Glauber dynamics of the Ising ferromagnet on the diamond chain

Every site of the diamond chain (each hub site has 4 slanted bonds; each side site has 2 slanted bonds and 1 vertical bond) has a spin + or −. A configuration's weight has a factor 5/2 per slanted bond with equal spins and 5/3 per vertical bond with equal spins. At rate 1 each site is redrawn given the rest. Bound the generator's least nonzero decay rate Δ, for all large periodic systems whose length is a multiple of 6 cells.

All bounds and ranges are rounded outwards (lower limits down, upper ones up). The percentage width comes from the printed bounds.

Dobrushin's bound. A one-site difference between two coupled copies heals at rate 1. It spreads to a neighbour no faster than its influence, the total variation by which it changes that neighbour's law. So Δ ≥ 1 − Σ influence. Throughout, outside neighbours are treated as independent, even if shared or adjacent, which only adds cases. A site's law, as one neighbour (the partner) changes, with one row for each value of its odds:
other neighbours | odds +:− without the partner | P(+) if the partner is +, − | influence (decimals rounded up)
hub site, slanted bond:
slanted +++ | 125:8 | 625/641, 25/29 | 0.1130
slanted ++− | 5:2 | 25/29, 1/2 | 21/58
slanted +−− | 2:5 | 1/2, 4/29 | 21/58
slanted −−− | 8:125 | 4/29, 16/641 | 0.1130
side site, slanted bond:
slanted +, vertical + | 25:6 | 125/137, 5/8 | 315/1096
slanted +, vertical − | 3:2 | 15/19, 3/8 | 63/152
slanted −, vertical + | 2:3 | 5/8, 4/19 | 63/152
slanted −, vertical − | 6:25 | 3/8, 12/137 | 315/1096
side site, vertical bond:
slanted ++ | 25:4 | 125/137, 15/19 | 320/2603
slanted +− | 1:1 | 5/8, 3/8 | 1/4
slanted −− | 4:25 | 4/19, 12/137 | 320/2603
Here weighting hub and side sites 4:3 multiplies each term by the neighbour's weight over the site's, and 1 − max(3·63/152, (8/3)·21/58 + 1·1/4) is about −0.24, so it fails.

Pairs. Minus the generator is a sum H of projectors hₓ = 1 − (conditional average over site x), which commute unless adjacent, so H² ≥ H + Σ{h,h′} over bonds. Also {h,h′} ≥ −c(th + h′/t) for any t > 0, with c the two sites' maximal correlation given the rest. The largest distinct values:
bond | their odds without each other | joint weights | c²
slanted | 125:8, 25:6 | [[3125,300], [80,48]] | 0.032469
slanted | 125:8, 3:2 | [[1875,500], [48,80]] | 126000²/(2375·128·1923·580) = 0.046823
slanted | 5:2, 25:6 | [[125,12], [20,12]] | 1260²/(137·32·145·24) = 0.10406
slanted | 5:2, 3:2 | [[75,20], [12,20]] | 1260²/(95·32·87·40) = 0.15007
vertical | 25:4, 25:4 | [[625,60], [60,16]] | 6400²/(685·76·685·76) = 0.0151
vertical | 25:4, 1:1 | [[125,75], [12,20]] | 1600²/(200·32·137·95) = 80/2603
vertical | 1:1, 1:1 | [[5,3], [3,5]] | 16²/(8·8·8·8) = 1/16
So c ≤ 0.3874 on slanted bonds and 1/4 on vertical bonds. Then weighting hub and side sites 5:4 multiplies each term by the neighbour's weight over the site's, and 1 − max((16/5)·0.3874, (5/2)·0.3874 + 1·1/4) is about −0.24, so it fails.

Clusters. A semidefinite program shares the products in H² among the bonds and the connected sets of k sites, so that each set's Σb{h,h′} + Σah is ≥ 0 for every boundary. Then Δ ≥ 1 − Σa, summed over the sets that contain a site.
k | shapes | boundary cases | Δ ≥ (each a constant) | Δ ≥ (each a depends on the neighbours) | unknowns in the latter | seconds
2 | 2 | 22 | fails (≈ −0.23) | fails (≈ −0.10) | 22 | 0.03
3 | 3 | 81 | fails (≈ −0.13) | fails (≈ −0.014) | 76 | 0.1
4 | 3 | 148 | fails (≈ −0.038) | 0.0497 | 114 | 1
5 | 5 | 364 | 0.00563 | 0.0606 | 189 | 17
Without the positive products of non-neighbours, k = 5 gives 0.0492.

Upper bound. Δ ≤ ⟨H²⟩/⟨H⟩ for any test function. Take Σεₓuₓ, with u = 1, −1 on +, − and ε of one sign, of size 3:2 on hub and side sites. With dₓ = hₓuₓ, the ratio is 1 + 2Σ_bonds Re(ε*ε′)⟨dd′⟩/Σ_sites |ε|²⟨d²⟩. Each average lies between its extremes over all boundary conditions of a surrounding patch:
patch | ⟨d²⟩ hub | ⟨d²⟩ side | ⟨dd′⟩ slanted | ⟨dd′⟩ vertical | Δ ≤
6 sites (0.01 s) | 0.325 to 0.501 | 0.462 to 0.609 | −0.158 to −0.106 | −0.127 to −0.079 | 0.391
10 sites (0.03 s) | 0.373 to 0.434 | 0.506 to 0.549 | −0.137 to −0.121 | −0.108 to −0.093 | 0.211
14 sites (0.05 s) | 0.393 to 0.412 | 0.52 to 0.534 | −0.132 to −0.126 | −0.103 to −0.097 | 0.145
20 sites (1 s) | 0.4 to 0.404 | 0.525 to 0.528 | −0.1293 to −0.1283 | −0.1004 to −0.0996 | 0.116
Per cell, the last is 1 + (−48·0.1283 − 8·0.0996)/(9·0.404 + 8·0.528). So 0.0606 ≤ Δ ≤ 0.116, a width of 48% of the upper bound.